Gap at charge neutrality in the continuum model of graphene twisted by 1°, with a sublattice mass

Write wave vectors in the basis of two unit moiré reciprocal vectors, the second 60° anticlockwise of the first, so that G has integer entries and K = (1/3, 1/3). In one valley and in meV, layer 1 has 300 σ·p + 10 σz with p = k + G + K, and layer 2 has 300 σ·p with p = k + G − K. Tunnelling from 2 to 1 is T = Σ (120 σ·n) exp(iq·r), over q = (−1/3, −1/3), (2/3, −1/3), (−1/3, 2/3), where n is q's direction turned anticlockwise by 90°. Number the bands in order as …, −1, 1, …, continuing from the bare cones. Bound Δ = min E₁(k) − max E₋₁(k).

Bounds, including those on ‖W‖ and |k| below, are rounded outwards (lower ones down, upper ones up). Percentages and bounds on Δ come from the printed numbers.

T has two off-diagonal entries, each 120 times a sum of three phases. So W, which is all of H but the kinetic term, has ‖W‖ ≤ 3×120 + 10 = 370.

H has no lowest level, so a truncated matrix A gives no bound by itself. In the window |E| < 27, and for |k| ≤ 0.578, an omitted wave keeps a margin d = 300(|G ± K| − 0.578) − 370 − 27. If every d is positive, the omitted block of H − E has an inverse between ±1/d, even while W is being switched on. So by the Schur complement, with N states kept, bands −1 and 1 lie between levels N/2 and N/2 + 1 of A − R and the same levels of A + R, where R = Σ W|p⟩⟨p|W/d over the omitted states. A bound counts only if it falls inside the window. Where a coarse search puts the edges:

states | least d | E₋₁ at K′, in A | certified | E₁ at K′, in A | certified
24 | 300(√(7/3) − 0.578) − 397 ≈ −112.1 | −4.933 | no bound | 4.933 | no bound
48 | 300(√(13/3) − 0.578) − 397 ≈ 54.1 | −4.927 | not both in the window | 4.927 | not both in the window
108 | 300(√(25/3) − 0.578) − 397 ≈ 295.6 | −4.732 | [−4.749, −4.715] | 4.732 | [4.715, 4.749]
168 | 300(√(37/3) − 0.578) − 397 ≈ 483.2 | −4.7319 | [−4.7321, −4.7317] | 4.7319 | [4.7317, 4.7321]

In A, E₋₁ is too low with 24 or 48 states, and E₁ is too high with 24 or 48 states. Threefold rotations leave 1/3 of the zone, a polygon with corners Γ = (0, 0), M′ = (1/2, −1/2), M = (0, 1/2), K′ = (2/3, −1/3) and K = (1/3, 1/3).

k | bare cones | E₋₁ | E₁
Γ | −173.2, 173.2 | [−22.80, −22.79] | [22.79, 22.80]
M′ | −86.6, 86.6 | [−10.05, −10.04] | [10.04, 10.05]
K | 0, 0 | [−5.27, −5.26] | [5.26, 5.27]
K′ | 0, 0 | [−4.74, −4.73] | [4.73, 4.74]

A is affine in k. On a triangle, the top Ritz value of A + R in the centre's states up to band −1 is convex, and so greatest at a corner. Six triangles give E₋₁ ≤ 10.56:

corners | top Ritz value there
Γ, M, K | 6.97, −0.67, 10.13
Γ, (1/3, −1/6), (1/6, 1/6) | −14.70, −5.82, −5.90
Γ, M′, K′ | 6.94, −0.59, 10.56
(1/6, 1/6), (1/3, −1/6), K | −10.87, 1.22, 10.13
(1/3, −1/6), (1/2, 0), K | 1.35, −7.81, 8.89
(1/3, −1/6), K′, (1/2, 0) | −5.74, 2.65, −4.05

For E₁, add to A − R a large multiple of the projector on the centre's states up to band −1. By its rank, the least eigenvalue is still at most the level that bounds E₁. That is concave, and so least at a corner. Six triangles give E₁ ≥ −10.66:

corners | least eigenvalue there
Γ, M, K | −7.15, 0.59, −10.23
Γ, (1/3, −1/6), (1/6, 1/6) | 14.65, 5.77, 5.85
Γ, M′, K′ | −7.12, 0.52, −10.66
(1/6, 1/6), (1/3, −1/6), K | 10.85, −1.31, −10.23
(1/3, −1/6), (1/2, 0), K | −1.46, 7.80, −8.99
(1/3, −1/6), K′, (1/2, 0) | 5.68, −2.70, 4.00

Conversely, E₋₁ ≥ −4.73202 at K′ and E₁ ≤ 4.73202 there too, so Δ ≤ 9.46404. The slack is the distance to that, as a share of its size. Now bisect the worst cell repeatedly, each half keeping its parent's bound if that is better.

triangles | max E₋₁ ≤ | min E₁ ≥ | Δ ≥ | slack | time
6 + 6 | 10.56 | −10.66 | −21.22 | 324% | 0.5 s
24 + 24 | −0.48 | 0.45 | 0.93 | 90% | 2.6 s
100 + 100 | −4.73172 | 4.73172 | 9.46344 | 0.0063% | 12 s

So 9.46344 ≤ Δ ≤ 9.46404 meV. Discarding the cells whose bounds rule them out puts the maximum within 0.0046 of K′ and the minimum within 0.0046 of K′, up to symmetry.